H₅⁴⁺ as a bow tie: a lower bound from the local energy, built term by term

An electron moves around these fixed nuclei, with positions (x, y, z) in bohr:
  1: charge 1 at (0, 0, 0)
  2: charge 1 at (0.87, 0.4, 0)
  3: charge 1 at (0.87, −0.4, 0)
  4: charge 1 at (−0.87, 0.4, 0)
  5: charge 1 at (−0.87, −0.4, 0)
E is the ground-state energy. In atomic units, without the constant repulsion between the nuclei, H = −∇²/2 + V, where V is the sum over the nuclei of −(charge)/(distance from the nucleus). Write Δ for ∇².
A variational calculation with many Gaussians gives E ≈ −4.2599 (computed). The task is to prove a lower bound without a basis set.

Terms that are alike share a coefficient, and are written as sums:
  Σ is over all the nuclei
  Σ_A is over nucleus 1
  Σ_B is over nuclei 2, 3, 4 and 5
  Σ_K is over the pairs (2, 3) and (4, 5), 0.80 apart
  Σ_L is over the pairs (1, 2), (1, 3), (1, 4) and (1, 5), 0.96 apart
  Σ_T is over the triples (1, 2, 3) and (1, 4, 5)
Inside a sum, a, b and d are the electron's distances from the first, second and third nucleus. So |∇a| = 1 and Δa = 2/a, and c = ∇a·∇b is the cosine of the angle between the directions to the two nuclei. Also r² = x² + y² + z².

The local energy of φ = exp(−S) is
  W = Hφ/φ = V + ΔS/2 − |∇S|²/2.
For any state ψ, integration by parts gives ⟨ψ|H − W|ψ⟩ = ∫|∇ψ − ψ∇φ/φ|²/2 ≥ 0, so E ≥ inf W (Barta's inequality). Here S must be finite inside the region. It may have cusps, but no kink across a surface, which would add a delta function to W. W is concave in the coefficients of S, so optimizing them is a convex problem with one constraint for each configuration, and only a few constraints are active. Adding a multiple of f to S changes W at the rate Δf/2 − ∇S·∇f. It can raise the best bound by at most its coefficient times the sum of these rates, weighted by the active constraints' Lagrange multipliers. Limits are for ε → 0⁺. Where W diverges, the constraint is that its leading coefficient is not negative, and the rates are those of that coefficient. The rates use the printed coefficients. Multipliers and optimized values are only computed. The multipliers add up to 1, apart from those where W diverges, and negligible ones are left out. “Proved” means that W ≥ the bound was verified for all configurations by interval arithmetic on boxes, with 1/r as a coordinate far away, and with each pole bounded through its coefficient. Proved bounds are rounded down, and the gaps and their percentages come from the bounds and E as printed.

Start with S = α Σ_A(a) + β Σ_B(a), a product of orbitals on all the nuclei. W's poles at the nuclei must not be negative, so α ≥ 1 and β ≥ 1. But far away all the ∇a are parallel, so |∇S|² tends to at least 25, and the best bound is only −25/2. S needs each cusp only near its own nucleus.

Each new term comes from a scan of simple ones, with additive constants sized from the variational calculation. Every candidate in turn is added, with all the coefficients roughly optimized, and one is picked by how close its bound comes to the computed E, with a penalty for a long formula. The other candidates shown are sampled afterwards, favouring those that gain, but leaving out any that beat it or nearly tie. Pairs of the candidates shown are tried too, though some may be skipped. A pair is kept only if it looks clearly better than those tried that include the term picked and have no tiny coefficient. The search also tries dropping a term that it added earlier, or changing any additive constant in it. These tries are reported only when they are adopted.

Round 1. About 150 candidates are tried for a term γf, including these:
  f = ln(0.5 Σ_A(exp(−a)) + Σ_B(exp(−a))).
  f = 1/(2 + r²), Δf = 8r²/(2 + r²)³ − 6/(2 + r²)².
  f = ln(2 Σ_A(exp(−a)) + Σ_B(exp(−a))).
  f = y²/(0.2 + r²)², Δf = 2/(0.2 + r²)² − 28y²/(0.2 + r²)³ + 24r²y²/(0.2 + r²)⁴.
  f = 1/(0.2 + r²), Δf = 8r²/(0.2 + r²)³ − 6/(0.2 + r²)².
  f = Σ_B(ln(1 + a)), Δf = Σ_B(2/(a(1 + a)) − 1/(1 + a)²).
With all the coefficients optimized again:
  f | best γ | bound
  ln(0.5 Σ_A(exp(−a)) + Σ_B(exp(−a))) | −2.1 | −4.48
  1/(2 + r²) | no gain (meaning under about 1% of what is left to gain)
  ln(2 Σ_A(exp(−a)) + Σ_B(exp(−a))) | −2.5 | −4.37
  y²/(0.2 + r²)² | no gain
  1/(0.2 + r²) | no gain
  Σ_B(ln(1 + a)) | 2.6 | −5.05
Keep ln(2 Σ_A(exp(−a)) + Σ_B(exp(−a))), so that S = α Σ_A(a) + β Σ_B(a) + γ ln(2 Σ_A(exp(−a)) + Σ_B(exp(−a))).
With γ = −2.46, β = 0.09 and α = −0.31, E ≥ −4.376 is proved, which leaves a gap of 0.12 to the computed E.
At the optimum, the active constraints are:
  (1) (0, 0, 0.48), 0.48 from nucleus 1: multiplier 0.74
  (2) (1.04, 0.6, 0), 0.26 from nucleus 2: multiplier 0.26

Round 2. About 130 candidates are tried for a term δf, including these:
  f = z²/√(0.2 + r²), Δf = −7z²/((0.2 + r²)√(0.2 + r²)) + 3r²z²/((0.2 + r²)²√(0.2 + r²)) + 2/√(0.2 + r²).
  f = Σ_B(√(2 + a²)), Δf = Σ_B(3/√(2 + a²) − a²/((2 + a²)√(2 + a²))).
  f = ln(Σ(1/(2 + a)²)), for which, with m for the sum, ∇m = Σ((−2/(2 + a)³)∇a), Δm = Σ(6/(2 + a)⁴ − 4/(a(2 + a)³)) and Δf = Δm/m − |∇m|²/m².
  f = Σ_L(ab/(0.2 + a + b)), Δf = Σ_L(2a/(b(0.2 + a + b)) + 2b/(a(0.2 + a + b)) + 2c/(0.2 + a + b) − 2a(2 + c)/(0.2 + a + b)² − 2b(2 + c)/(0.2 + a + b)² + 4ab(1 + c)/(0.2 + a + b)³).
  f = Σ_L(ab/(2 + a + b)), Δf = Σ_L(2a/(b(2 + a + b)) + 2b/(a(2 + a + b)) + 2c/(2 + a + b) − 2a(2 + c)/(2 + a + b)² − 2b(2 + c)/(2 + a + b)² + 4ab(1 + c)/(2 + a + b)³).
  f = x²/(0.5 + r²), Δf = 2/(0.5 + r²) − 14x²/(0.5 + r²)² + 8r²x²/(0.5 + r²)³.
With all the coefficients optimized again:
  f | rates at (1), (2) | weighted sum | best δ | bound
  z²/√(0.2 + r²) | −2.4, 0.78 | −1.6 | −0.017 | −4.351
  Σ_B(√(2 + a²)) | 1.2, −2.1 | 0.34 | 0.17 | −4.314
  ln(Σ(1/(2 + a)²)) | 0.060, 0.14 | 0.081 | 0.60 | −4.325
  Σ_L(ab/(0.2 + a + b)) | 0.16, −1.5 | −0.27 | −0.079 | −4.355
  Σ_L(ab/(2 + a + b)) | 0.51, −1.2 | 0.065 | 0.22 | −4.361
  x²/(0.5 + r²) | 1.4, −0.83 | 0.82 | 0.030 | −4.358
Keep Σ_B(√(2 + a²)), so that S = α Σ_A(a) + β Σ_B(a) + γ ln(2 Σ_A(exp(−a)) + Σ_B(exp(−a))) + δ Σ_B(√(2 + a²)).
With δ = 0.166, γ = −2.68, β = −0.024 and α = −0.443, E ≥ −4.315 is proved, which leaves a gap of 0.055.
At the optimum, the active constraints are:
  (1) (0.5, 0, 0.24), 0.55 from nucleus 1: multiplier 0.4
  (2) (1.09, 0.67, 0), 0.35 from nucleus 2: multiplier 0.29
  (3) (0, 0, 0.41), 0.41 from nucleus 1: multiplier 0.24
  (4) (2, 1.3, 0), 1.4 from nucleus 2: multiplier 0.07

Round 3. About 110 candidates are tried for a term ηf, including these:
  f = Σ_L(ab/(0.2 + a + b)).
  f = Σ_K(ln(a + b)), Δf = Σ_K(2/(a(a + b)) + 2/(b(a + b)) − 2(1 + c)/(a + b)²).
  f = Σ_L((a − b)²/(a + b)²), Δf = Σ_L(4(a − b)/(a(a + b)²) − 4(a − b)/(b(a + b)²) + 4(1 − c)/(a + b)² − 4(a − b)²/(a(a + b)³) − 4(a − b)²/(b(a + b)³) + 12(1 + c)(a − b)²/(a + b)⁴).
  f = Σ_L(a/(0.2 + b)), Δf = Σ_L(2/(a(0.2 + b)) − 2a/(b(0.2 + b)²) − 2c/(0.2 + b)² + 2a/(0.2 + b)³).
With all the coefficients optimized again:
  f | rates at (1), (2), (3), (4) | weighted sum | best η | bound
  Σ_L(ab/(0.2 + a + b)) | 1.0, −2.3, 0.93, −4.4 | −0.35 | −0.055 | −4.298
  Σ_K(ln(a + b)) | 1.81, −2.19, −0.0887, −2.05 | −0.076 | no gain
  Σ_L((a − b)²/(a + b)²) | 4.3, 0.92, 2.6, 0.25 | 2.6 | 0.0053 | −4.302
  Σ_L(a/(0.2 + b)) | 3.7, −1.1, 2.4, 0.12 | 1.7 | 0.0013 | −4.312
Keep Σ_L(ab/(0.2 + a + b)), so that S = α Σ_A(a) + β Σ_B(a) + γ ln(2 Σ_A(exp(−a)) + Σ_B(exp(−a))) + δ Σ_B(√(2 + a²)) + η Σ_L(ab/(0.2 + a + b)).
With η = −0.054, δ = 0.166, γ = −2.78, β = −0.036 and α = −0.392, E ≥ −4.3 is proved, which leaves a gap of 0.040.
At the optimum, the active constraints are:
  (1) (0.6, 0, 0.38), 0.61 from nuclei 2 and 3: multiplier 0.6
  (2) (1.02, 0.63, 0), 0.27 from nucleus 2: multiplier 0.15
  (3) (0, 0, 0.4), 0.40 from nucleus 1: multiplier 0.14
  (4) (1.9, 1.4, 0), 1.4 from nucleus 2: multiplier 0.11
  (5) (ε, 0, 0), on nucleus 1: εW → α − 0.566γ + 3.31η − 1 (to three digits), multiplier 0.15

Round 4. About 100 candidates are tried for a term ζf, including these:
  f = Σ_L(ln(a + b)), Δf = Σ_L(2/(a(a + b)) + 2/(b(a + b)) − 2(1 + c)/(a + b)²).
  f = Σ_T(abd/(a + b + d)²).
  f = y²/(2 + r²)², Δf = 2/(2 + r²)² − 28y²/(2 + r²)³ + 24r²y²/(2 + r²)⁴.
  f = x²y²/(0.5 + r²)³, Δf = 2x²/(0.5 + r²)³ + 2y²/(0.5 + r²)³ − 66x²y²/(0.5 + r²)⁴ + 48r²x²y²/(0.5 + r²)⁵.
With all the coefficients optimized again:
  f | rates at (1), (2), (3), (4), (5) | weighted sum | best ζ | bound
  Σ_L(ln(a + b)) | 0.22, −4.4, 1.2, −4.0, 4.2 | −0.17 | −0.0053 | −4.298
  Σ_T(abd/(a + b + d)²) | −0.073, −0.068, 0.058, −0.49, 0.50 | −0.025 | −0.11 | −4.297
  y²/(2 + r²)² | 0.16, −0.088, 0.21, 0.018, 0 | 0.11 | 0.12 | −4.287
  x²y²/(0.5 + r²)³ | 0.36, −0.27, 0, 0.016, 0 | 0.18 | 0.037 | −4.294
Keep y²/(2 + r²)², so that S = α Σ_A(a) + β Σ_B(a) + γ ln(2 Σ_A(exp(−a)) + Σ_B(exp(−a))) + δ Σ_B(√(2 + a²)) + η Σ_L(ab/(0.2 + a + b)) + ζy²/(2 + r²)².
With ζ = 0.12, η = −0.06, δ = 0.172, γ = −2.83, β = −0.049 and α = −0.401, E ≥ −4.289 is proved, which leaves a gap of 0.029.
At the optimum, the active constraints are:
  (1) (0.6, 0, 0.36), 0.60 from nuclei 2 and 3: multiplier 0.49
  (2) (0.95, 0.72, 0), 0.33 from nucleus 2: multiplier 0.22
  (3) (0, 0.45, 0), 0.45 from nucleus 1: multiplier 0.2
  (4) (1.4, 0, 1.7), 1.8 from nuclei 2 and 3: multiplier 0.09
  (5) (ε, 0, 0), on nucleus 1: εW → α − 0.566γ + 3.31η − 1 (to three digits), multiplier 0.16

Round 5. About 100 candidates are tried for a term κf, including these:
  f = ln(0.5 Σ_A(exp(−2a)) + Σ_B(exp(−2a))).
  f = Σ_T(ln(a + b + d)).
  f = Σ_T(1/(a + b + d)).
  f = Σ_T(abd/(a + b + d)²).
  f = ln(0.2 + r²), Δf = 6/(0.2 + r²) − 4r²/(0.2 + r²)².
  f = z²/√(0.2 + r²).
With all the coefficients optimized again:
  f | rates at (1), (2), (3), (4), (5) | weighted sum | best κ | bound
  ln(0.5 Σ_A(exp(−2a)) + Σ_B(exp(−2a))) | −0.44, −0.46, 0.15, 4.0, −0.92 | −0.074 | −0.026 | −4.2861
  Σ_T(ln(a + b + d)) | 0.716, −2.02, 0.414, −1.95, 1.04 | −0.020 | no gain
  Σ_T(1/(a + b + d)) | −0.17, 0.85, 0.21, 0.33, −0.55 | 0.087 | 0.0066 | −4.2865
  Σ_T(abd/(a + b + d)²) | −0.064, −0.12, 0.026, −0.45, 0.50 | −0.013 | −0.12 | −4.2857
  ln(0.2 + r²) | 0.030, −2.3, 1.8, −2.0, 0 | −0.31 | −0.024 | −4.2828
  z²/√(0.2 + r²) | −0.22, 0.79, 1.6, −2.0, 0 | 0.21 | 0.0028 | −4.2865
Keep ln(0.2 + r²), so that S = α Σ_A(a) + β Σ_B(a) + γ ln(2 Σ_A(exp(−a)) + Σ_B(exp(−a))) + δ Σ_B(√(2 + a²)) + η Σ_L(ab/(0.2 + a + b)) + ζy²/(2 + r²)² + κ ln(0.2 + r²).
With κ = −0.02, ζ = 0.13, η = −0.11, δ = 0.153, γ = −2.933, β = −0.058 and α = −0.2936, E ≥ −4.284 is proved, which leaves a gap of 0.024.
At the optimum, the active constraints are:
  (1) (0.7, 0, 0.44), 0.62 from nuclei 2 and 3: multiplier 0.45
  (2) (0, 0.35, 0), 0.35 from nucleus 1: multiplier 0.21
  (3) (0.86, 0.63, 0), 0.23 from nucleus 2: multiplier 0.14
  (4) (0.7, 0, 1.7), 1.8 from nuclei 1, 2 and 3: multiplier 0.14
  (5) (0, 0.47, 0), 0.47 from nucleus 1: multiplier 0.06
  (6) (ε, 0, 0), on nucleus 1: εW → α − 0.566γ + 3.31η − 1 (to three digits), multiplier 0.075

Round 6. About 90 candidates are tried for a term νf, including these:
  f = Σ_K(ln(0.5 + (a − b)²)), Δf = Σ_K(4(a − b)/(a(0.5 + (a − b)²)) − 4(a − b)/(b(0.5 + (a − b)²)) + 4(1 − c)/(0.5 + (a − b)²) + 8(a − b)²(c − 1)/(0.5 + (a − b)²)²).
  f = y²/(0.5 + r²)², Δf = 2/(0.5 + r²)² − 28y²/(0.5 + r²)³ + 24r²y²/(0.5 + r²)⁴.
  f = ln(Σ(1/(0.3 + a))), for which, with m for the sum, ∇m = Σ((−1/(0.3 + a)²)∇a), Δm = Σ(2/(0.3 + a)³ − 2/(a(0.3 + a)²)) and Δf = Δm/m − |∇m|²/m².
  f = ln(Σ(1/(1 + a²))), for which, with m for the sum, ∇m = Σ((−2a/(1 + a²)²)∇a), Δm = Σ(8a²/(1 + a²)³ − 6/(1 + a²)²) and Δf = Δm/m − |∇m|²/m².
  f = Σ_L((a − b)²/(a + b)²).
  f = Σ_L(1/(0.2 + ab)), Δf = Σ_L(−2a/(b(0.2 + ab)²) − 2b/(a(0.2 + ab)²) − 2c/(0.2 + ab)² + 2a²/(0.2 + ab)³ + 2b²/(0.2 + ab)³ + 4abc/(0.2 + ab)³).
  f = Σ_L(1/(a + b)), Δf = Σ_L(−2/(a(a + b)²) − 2/(b(a + b)²) + 4(1 + c)/(a + b)³).
With all the coefficients optimized again:
  f | rates at (1), (2), (3), (4), (5), (6) | weighted sum | best ν | bound
  Σ_K(ln(0.5 + (a − b)²)) | 3.8, −0.89, −5.2, 0.65, −1.9, 0 | 0.77 | 0.0018 | −4.2819
  y²/(0.5 + r²)² | 0.71, −4.8, −0.35, 0.066, −5.2, 0 | −1.0 | −0.0019 | −4.2817
  ln(Σ(1/(0.3 + a))) | 0.32, −0.18, −0.49, 0.89, 0.19, −1.7 | 0.046 | no gain
  ln(Σ(1/(1 + a²))) | −0.23, −0.67, −0.13, 1.6, −0.36, 0 | −0.06 | −0.021 | −4.2821
  Σ_L((a − b)²/(a + b)²) | 1.8, 1.9, −0.86, 0.15, 3.2, −17 | 0.027 | no gain
  Σ_L(1/(0.2 + ab)) | 6.6, 4.2, 6.3, 2.6, 9.0, −96 | −1.6 | no gain
  Σ_L(1/(a + b)) | 1.6, −1.1, 2.0, 1.2, 0.93, −4.4 | 0.66 | 0.011 | −4.2778
Keep Σ_L(1/(a + b)), so that S = α Σ_A(a) + β Σ_B(a) + γ ln(2 Σ_A(exp(−a)) + Σ_B(exp(−a))) + δ Σ_B(√(2 + a²)) + η Σ_L(ab/(0.2 + a + b)) + ζy²/(2 + r²)² + κ ln(0.2 + r²) + ν Σ_L(1/(a + b)).
With ν = 0.011, κ = −0.028, ζ = 0.14, η = −0.117, δ = 0.125, γ = −2.95, β = −0.0505 and α = −0.233, E ≥ −4.2784 is proved, which leaves a gap of 0.019.

In all, S = −0.233 Σ_A(a) − 0.0505 Σ_B(a) − 2.95 ln(2 Σ_A(exp(−a)) + Σ_B(exp(−a))) + 0.125 Σ_B(√(2 + a²)) − 0.117 Σ_L(ab/(0.2 + a + b)) + 0.14y²/(2 + r²)² − 0.028 ln(0.2 + r²) + 0.011 Σ_L(1/(a + b))
gives E ≥ −4.2784. The gap is 0.43% of the binding energy, −E.